Bounds on the magnetization of the Hubbard model on the sawtooth chain at n = 1

Spin-½ electrons move on an infinite one-dimensional lattice with sites A and B in each cell. Each cell's bonds, with the far end's cell offset in brackets, are of two types:
  α (base): A–A(1), with t = 1
  β (teeth): A–B, B–A(1), with t = 1.5
Coordination numbers are 4 for A, and 2 for B.

  H = −Σ_bonds t T_ij + Σ_sites U d_i,

with T_ij = Σ_σ (c†_iσ c_jσ + h.c.), n_i = n_i↑ + n_i↓ and d_i = n_i↑ n_i↓. Here U = 10. There is n = 1 electron per site. Let m be twice the total Sᶻ per site, and e(m) the lowest energy per site at that m. How large can m be in a ground state, with and without a field term −b m?

Bounds are rounded outwards (lower ones down, upper ones up), the lines' intercepts down and trial values Φ up. Percentages come from the printed numbers, and the percentage of saturation is rounded up.

Lower bounds come from Anderson's argument. In a symmetry-averaged state equivalent terms have equal means, so one cell of H − μ Σ n_i − 2bSᶻ has the same mean as any cluster operator h with the same total coefficient for each type of term. That mean is at least the lowest level of h over all particle numbers. The coefficients are optimized on the sites A0 B0 A1 B1, and then on A0 B0 A1 B1 A2 B2 A3, there with T_ij and S_i·S_j allowed on further pairs (S_i the spin at i), in 5 s a point. Sites are named by position, so B1 is site B of cell 1. Upper bounds are from matrix-product states of bond dimension up to 56. The gap between the two is given relative to the energy 0.6000 that the lowest trial state gains over uncorrelated sites, filled at random so as to minimize just the on-site terms. These have energy 0.

At m = 1/4, with sites numbered from 1 as listed, the coefficients on four sites, at μ = 5.81 and b = 0.23, round to
  h = −T_13 − 1.15 T_12 − 1.41 T_23 − 0.44 T_34 + 2.54 d_1 + 7.46 d_3 + 10.08 d_2 − 0.08 d_4 − 1.7 n_1 − 4.11 n_3 − 5.83 n_2 + 0.02 n_4 − 0.08 Sᶻ_1 − 0.38 Sᶻ_3 − 0.25 Sᶻ_2 − 0.21 Sᶻ_4.
With 0, 1, 2, … electrons the lowest levels are about 0.00, −7.18, −11.92, −13.074, −13.077, −13.080, −12.10, −8.71, −3.24. The proved minimum gives e ≥ [−13.0798 + 5.81 × 2 + 0.23 × 0.5]/2 = −0.6724. A separate certificate, not shown, has less rounded coefficients, and its own minimum over all particle numbers gives −0.6694.

At m = 3/4, the coefficients on four sites, at μ = 3 and b = 1.15, round to
  h = −T_13 − 1.34 T_12 − 1.42 T_23 − 0.24 T_34 + 3.82 d_1 + 6.18 d_3 + 10.43 d_2 − 0.43 d_4 − 0.97 n_1 − 2.03 n_3 − 3.13 n_2 + 0.13 n_4 − 1.12 Sᶻ_1 − 1.18 Sᶻ_3 − 1.68 Sᶻ_2 − 0.62 Sᶻ_4.
The levels are about 0.00, −5.56, −7.97, −8.299, −8.300, −8.304, −6.02, −0.82, 8.00. The proved minimum gives e ≥ [−8.3044 + 3 × 2 + 1.15 × 1.5]/2 = −0.2897. A separate certificate with less rounded coefficients gives −0.2879.

The table's other lower bounds, including all those on 7 sites, come from separate certificates that are not shown. Unless stated otherwise, what follows uses the better lower bound in each row. Full polarization is m = 1. Each certificate holds at every m, as a line of slope b below e(m).
m | lower bound, 4 sites | lower bound, 7 sites | upper bound | gap | the better bound's line
0 | −0.6888 | −0.6190 | −0.6000 | 3.2% | −0.619
1/4 | −0.6694 | −0.5635 | −0.5496 | 2.3% | −0.669 + 0.422m
1/3 | −0.6483 | −0.5254 | −0.5123 | 2.2% | −0.6948 + 0.508m
1/2 | −0.5753 | −0.4236 | −0.4148 | 1.5% | −0.8356 + 0.824m
2/3 | −0.3837 | −0.2838 | −0.2799 | 0.65% | −0.8472 + 0.845m
3/4 | −0.2879 | −0.2131 | −0.2105 | 0.43% | −0.8521 + 0.852m
The fully polarized state is a single product state, with e(1) = 0 exactly.

Without a field, no line may lie above a trial energy at the ground state's m. Here the state with m = 0 reaches −0.6000, so m ≤ (−0.6000 + 0.6690)/0.422 ≤ 0.17. That is 17% of saturation at most. By convexity and spin reversal e(0) is the minimum, so full polarization costs at least 0.0000 + 0.6000 = 0.6 and at most 0.0000 + 0.6190 = 0.619 per site. To beat the state with m = 3/4, saturation needs b ≥ (0.0000 + 0.2105)/0.25 ≥ 0.842.

In a field, m minimizes e − bm. A line a + sm and a trial value Φ of e − bm then require a + (s − b)m ≤ Φ.
  At b = 0.2 the state with m = 0 reaches −0.6000, so m ≤ (−0.6000 + 0.6948)/(0.508 − 0.2) ≤ 0.31.
  At b = 0.3 the state with m = 1/4 reaches −0.6246, so m ≥ (−0.6246 + 0.6190)/(0 − 0.3) ≥ 0.01 and m ≤ (−0.6246 + 0.6948)/(0.508 − 0.3) ≤ 0.34.
  At b = 0.5 the state with m = 1/3 reaches −0.6789, so m ≥ (−0.6789 + 0.6690)/(0.422 − 0.5) ≥ 0.12 and m ≤ (−0.6789 + 0.8356)/(0.824 − 0.5) ≤ 0.49.
  At b = 0.7 the state with m = 1/2 reaches −0.7648, so m ≥ (−0.7648 + 0.6948)/(0.508 − 0.7) ≥ 0.36 and m ≤ (−0.7648 + 0.8472)/(0.845 − 0.7) ≤ 0.57.

Convexity also brackets the field that holds a given m between chords:
  m = 1/4: b ≥ (−0.5635 + 0.6000)/0.25 ≥ 0.14 and b ≤ (−0.4148 + 0.5635)/0.25 ≤ 0.60
  m = 1/3: b ≥ (−0.5254 + 0.5496)/(1/12) ≥ 0.29 and b ≤ (−0.4148 + 0.5254)/(1/6) ≤ 0.67
  m = 1/2: b ≥ (−0.4236 + 0.5123)/(1/6) ≥ 0.53 and b ≤ (0.0000 + 0.4236)/0.5 ≤ 0.85
  m = 2/3: b ≥ (−0.2838 + 0.4148)/(1/6) ≥ 0.78 and b ≤ (0.0000 + 0.2838)/(1/3) ≤ 0.86
  m = 3/4: b ≥ (−0.2131 + 0.4148)/0.25 ≥ 0.80 and b ≤ (0.0000 + 0.2131)/0.25 ≤ 0.86